Lattice gas on the Kekulé-distorted honeycomb lattice, with V₁, V₂, V₃ and V₅

The infinite Kekulé-distorted honeycomb lattice has sites (0,−2), (2,−2), (−2,0), (2,0), (−2,2), (0,2), repeated with periods (7,0) and (0,7), with metric R² = x² + xy + y². Each site has an occupation n = 0 or 1, and H = Σ V nᵢnⱼ, counting each pair once, with couplings labelled by symmetry class.

class | R² | example | pairs per site
1 | 4 | (2,0) to (0,2) | 1
2 | 9 | (2,0) to (5,0) | 1/2
3 | 12 | (−2,0) to (0,2) | 1
5 | 19 | (5,0) to (0,2) | 2

Bound the least energy per site E₀ at each density θ from 0 to 1/2, for (V₁, V₂, V₃, V₅) = (12, 3, 5, 5), (5, 3, 1, 2) and (20, 11, 13, 4).

With spatial averages θ = ⟨n⟩ and P = ⟨nᵢnⱼ⟩, the energy per site is E = V₁P₁ + (1/2)V₂P₂ + V₃P₃ + 2V₅P₅. An inequality that holds in every state of a small cluster can be averaged over all the cluster's symmetry images. That makes it a linear constraint on these moments in any configuration, periodic or not. Below, a, b, c, … are the values on a cluster's sites, in order, and brackets give the classes of their pairs. Coexisting domains of two structures attain the chord between their points (θ, E). Kanamori's method proves a chord to be E₀ by writing E minus the chord as a sum of nonnegative terms.

For (12, 3, 5, 5), E = 12P₁ + (3/2)P₂ + 5P₃ + 10P₅. A search of periodic cells suggests these structures, with moments (θ, P₁, P₂, P₃, P₅):
I: the empty lattice; (0, 0, 0, 0, 0); E = 0
II: particles only at (−5,−2), (0,−2), (0,2), (5,2), (−5,7), (5,7), with periods (14,0), (0,14) (24-site cell); (1/4, 0, 0, 0, 0); E = 0
III: particles only where x + y ≡ 0 mod 7 (6-site cell); (1/3, 0, 1/3, 0, 0); E = 1/2
IV: particles only where 2x + y ≡ 2, 3, 11, 12, 17, 18 mod 21 (18-site cell); (4/9, 0, 2/9, 1/3, 1/9); E = 28/9
V: particles only where 2x + y ≡ 2, 5, 10, 11 mod 14 (12-site cell); (1/2, 0, 1/3, 1/2, 1/6); E = 14/3

Chord I–II is exact, as E = 12P₁ + (3/2)P₂ + 5P₃ + 10P₅ ≥ 0.
On the 4-site cluster a (2,−2), b (2,0), c (5,0), d (0,2) [ab, bd in class 1; bc in 2; ad in 3; ac, cd in 5], the integer N = a+b+c+d has ⟨N⟩ = 4θ and ⟨N²⟩ = 4θ + 4P₁ + 2P₂ + 2P₃ + 4P₅, so (N−1)(N−2) ≥ 0 gives L₁ = 1 − 4θ + 2P₁ + P₂ + P₃ + 2P₅ ≥ 0.
Chord II–III is exact, as E − (6θ − 3/2) = (3/2)L₁ + 9P₁ + (7/2)P₃ + 7P₅ ≥ 0.
On the equilateral triangle a (5,0), b (0,2), c (2,5) [all pairs in class 5], (a+b+c−1)(a+b+c−2) ≥ 0 gives L₂ = 1 − 3θ + 3P₅ ≥ 0.
On (2,0), (−2,2), (0,2) [ac, bc in 1; ab in 3], (a+b+c−1)(a+b+c−2) ≥ 0 gives L₃ = 1 − 3θ + 2P₁ + P₃ ≥ 0.
Chord III–IV is exact, as E − ((47/2)θ − 22/3) = (3/2)L₁ + (7/3)L₂ + (7/2)L₃ + 2P₁ ≥ 0.
On (2,0), (5,0), (0,2) [ac in 1; ab in 2; bc in 5], (a+b+c−1)(a+b+c−2) ≥ 0 gives L₄ = 1 − 3θ + P₁ + P₂ + P₅ ≥ 0.
Chord IV–V is exact, as E − (28θ − 28/3) = (17/6)L₂ + 5L₃ + (3/2)L₄ + (1/2)P₁ ≥ 0.

So at chemical potential μ the ground state has θ = 1/4 for 0 < μ < 6, θ = 1/3 for 6 < μ < 47/2 and θ = 4/9 for 47/2 < μ < 28. A linear program at fixed θ also bounds E₀, starting from the range that the one-site moment leaves each term alone (Fréchet's inequalities). The table gives its bound at the θ of II, III, IV and V as larger clusters are admitted, and the worst gap there, relative to the 8/3 by which III beats a random arrangement with the same θ, which has E = 19/6.

θ | 1/4 | 1/3 | 4/9 | 1/2 | gap
each term alone (Fréchet) | 0 | 0 | 0 | 0 | 175%
plus L on ≤ 3 sites | 0 | 0 | 28/9 | 14/3 | 19%
plus L on ≤ 4 sites | 0 | 1/2 | 28/9 | 14/3 | 0

For (5, 3, 1, 2), E = 5P₁ + (3/2)P₂ + P₃ + 4P₅. The candidates are:
I: θ = 0, E = 0
II: θ = 1/4, E = 0
VI: particles only where x − y ≡ 2, 12, 17, 18 mod 21 (18-site cell); (1/3, 0, 0, 1/3, 0); E = 1/3
IV: θ = 4/9, E = 10/9
V: θ = 1/2, E = 5/3

Chord I–II is exact, as E = 5P₁ + (3/2)P₂ + P₃ + 4P₅ ≥ 0.
Chord II–VI is exact, as E − (4θ − 1) = L₁ + 3P₁ + (1/2)P₂ + 2P₅ ≥ 0.
Chord VI–IV is exact, as E − (7θ − 2) = L₁ + (1/2)L₂ + (1/2)L₄ + (5/2)P₁ ≥ 0.
Chord IV–V is exact, as E − (10θ − 10/3) = (5/6)L₂ + L₃ + (3/2)L₄ + (3/2)P₁ ≥ 0.
So θ = 1/4 for 0 < μ < 4, θ = 1/3 for 4 < μ < 7 and θ = 4/9 for 7 < μ < 10. At θ = 1/2 the linear program's bound, with Fréchet's inequalities always kept, drops from 5/3 to 5/4 without L₂, 3/2 without L₃ and 17/12 without L₄. No other single L matters there.

For (20, 11, 13, 4), E = 20P₁ + (11/2)P₂ + 13P₃ + 8P₅. The candidates are:
I: θ = 0, E = 0
II: θ = 1/4, E = 0
VII: particles only where 2x − y ≡ 1, 2, 12, 13 mod 14 (12-site cell); (1/3, 0, 0, 0, 1/6); E = 4/3
VIII: particles only where 4x − y ≡ 1, 2, 6, 9, 10, 17, 18, 19 mod 21 (18-site cell); (4/9, 1/9, 0, 1/9, 2/9); E = 49/9
IX: particles only where y ≡ 0, 5, 9 mod 14 (12-site cell); (1/2, 1/6, 1/6, 1/6, 1/6); E = 31/4

Chord I–II is exact, as E = 20P₁ + (11/2)P₂ + 13P₃ + 8P₅ ≥ 0.
Chord II–VII is exact, as E − (16θ − 4) = 4L₁ + 12P₁ + (3/2)P₂ + 9P₃ ≥ 0.
On (2,−2), (−2,0), (0,2) [all pairs in class 3], (a+b+c−1)(a+b+c−2) ≥ 0 gives L₅ = 1 − 3θ + 3P₃ ≥ 0.
Chord VII–VIII is exact, as E − (37θ − 11) = 4L₁ + 6L₃ + L₅ + (3/2)P₂ ≥ 0.
Chord VIII–IX is exact, as E − ((83/2)θ − 13) = (5/2)L₁ + 6L₃ + 3L₄ + (3/2)L₅ ≥ 0.
So θ = 1/4 for 0 < μ < 16, θ = 1/3 for 16 < μ < 37 and θ = 4/9 for 37 < μ < 83/2. At θ = 1/2 the linear program's bound drops from 31/4 to 23/4 without L₃, 15/2 without L₄ and 7 without L₅. No other single L matters there.

The searches whose results were kept took under 0.01 s, with candidate clusters and inequalities already listed.